Zero-range trimers of two identical ⁷Li bosons and one ⁸⁸Sr atom

Two identical ⁷Li bosons and one ⁸⁸Sr atom are at rest in the continuum, with orbital angular momentum L = 0. Units are such that ħ²/2m = 1 and 7/88. The ⁷Li–⁸⁸Sr and ⁷Li–⁷Li pairs have zero-range s-wave forces, which act only while the third particle's wave number q is below Λ = 1. The scattering length is a₁ = −20, −100, −1000, ∞, 5000, 300 or 10 for the first, with a₂ = −10. Enclose the trimers' energies E = −B.

Bounds and ranges are rounded outwards (lower ends down, upper ends up), with λ and each entry of Schur's maximum rounded up. Percentage excesses come from the printed bounds.

Counting levels. Below the dimer threshold, the number of levels under −B equals the number of eigenvalues above 1 of the Skorniakov–Ter-Martirosian kernel K(q, q′) on 0 < q < Λ (Birman–Schwinger). With k = ħ²/2m, a pair ij and its spectator l have kinetic energy κp² + νq², where κ = kᵢ + kⱼ and ν = kₗ + kᵢkⱼ/κ, and d(q) is the pair's inverse scattering amplitude. Passing a particle k from a pair κ to a pair κ′ contributes w/(π sin φ) times the Legendre function Q₀(z) = artanh(1/z), where sin φ = k/√(κκ′) and w counts the exchanges:
⁷Li–⁸⁸Sr has κ = 95/88 and ν = 102/95, so d₁(q) = √(0.9946q² + (88/95)B) − 1/a₁;
⁷Li–⁷Li has κ = 2 and ν = 51/88, so d₂(q) = √((51/176)q² + (1/2)B) − 1/a₂;
w = 1 and sin φ ≈ 0.07368 give K₁₁ ≈ 4.320 Q₀[((95/88)q² + (95/88)q′² + B)/((7/44)qq′)]/√(d₁(q) d₁(q′));
w = √2 and sin φ ≈ 0.6806 give K₁₂ ≈ 0.6615 Q₀[(2q² + (95/88)q′² + B)/(2qq′)]/√(d₁(q) d₂(q′)).
K is symmetric, and its other blocks vanish. These decimals are rounded, and everything is calculated from the unrounded κ, ν and sin φ.

Scale invariance. At B = 1/a = 0 and without the cut-off, each block multiplies q^(is − 1/2) by 2w sinh(φs)/[s sin 2φ cosh(πs/2)], with q measured in units of √κ. At s = 0 these form the matrix [1.0036, 2.1229; 2.1229, 0], whose top eigenvalue is at most λ = 2.684. It falls to 1 at s₀ ∈ [1.10595, 1.10596], so when every a is infinite there is an Efimov tower, with energy ratios tending to exp(2π/s₀) ≈ 293.3. Since Q₀ is positive and falls as B grows, Schur's test rules out levels below −B if d(q) ≥ λq√(ν/κ) for all q < Λ. Take a₁ = −20. The worst q is Λ, so B ≤ max of κ(λΛ√(ν/κ) + 1/a)² − νΛ², that is of 6.38 and 3.04.

Sharper tests. A trace of K² or K⁴ below 1 also excludes levels. For two-sided bounds, K is interpolated at n Gauss points on each of about 6 panels (more at shallower depths). Analyticity bounds the error in the Hilbert–Schmidt norm by a δ ∝ 3⁻ⁿ, and no eigenvalue moves by more. For the lowest level:
test | B ≥ | B ≤ | its excess over the best lower bound | time
Schur's test | – | 6.38 | 26892% | <0.01 s
tr K² < 1 | – | 0.0579 | 145% | 0.09 s
tr K⁴ < 1 | – | 0.0287 | 21% | 0.08 s
n = 7, δ ≈ 0.14 | 0.0046 | 0.064 | 171% | 0.1 s
n = 10, δ ≈ 0.0050 | 0.0226 | 0.0247 | 4.5% | 0.1 s
n = 14, δ ≈ 6.2×10⁻⁵ | 0.02362 | 0.02365 | 0.055% | 0.1 s
n = 19, δ ≈ 2.5×10⁻⁷ | 0.02363689 | 0.02363709 | 0.00085% | 0.2 s
At that level K's largest eigenvalues in size are about 1.000, −0.595, 0.230, −0.144 and 0.055; all but the 1 are slack in the traces. The leading eigenvector is 63% ⁷Li–⁸⁸Sr and 37% ⁷Li–⁷Li. As the depth below threshold shrinks, the three highest eigenvalues rise (uncertified; the trace runs over all, unrounded):
depth | first | second | third | tr K²
2 | 0.1148 | 0.00177 | 3.9×10⁻⁵ | 0.01811
0.2 | 0.5673 | 0.0591 | 0.00733 | 0.4432
0.02 | 1.024 | 0.2447 | 0.0611 | 1.509
0.002 | 1.223 | 0.4194 | 0.1478 | 2.281
0.0002 | 1.271 | 0.4963 | 0.2087 | 2.562
2×10⁻⁶ | 1.279 | 0.5159 | 0.2342 | 2.637
2×10⁻⁸ | 1.279 | 0.5161 | 0.2348 | 2.638

The spectrum, with n = 19 (14 for the last column) and up to five levels. Depths are measured from the threshold.
a₁ | threshold B | depths of the levels | any other is shallower than
−20 | 0 | [0.02363, 0.02364] | 1×10⁻⁹
−100 | 0 | [0.03360, 0.03361] | 1×10⁻⁹
−1000 | 0 | [0.03605, 0.03606] | 1×10⁻⁹
∞ | 0 | [0.03633, 0.03634] | 1×10⁻⁹
5000 | 4.318×10⁻⁸ | [0.03638, 0.03639]; [5.143×10⁻⁸, 5.144×10⁻⁸] | 1×10⁻⁹
300 | 1.199×10⁻⁵ | [0.03724, 0.03725]; [5.274×10⁻⁶, 5.275×10⁻⁶] | 1×10⁻⁹
10 | 0.01080 | [0.05832, 0.05833] | 1×10⁻⁶
At a₁ = −20, −100 and −1000 the trimer is Borromean, as no pair binds.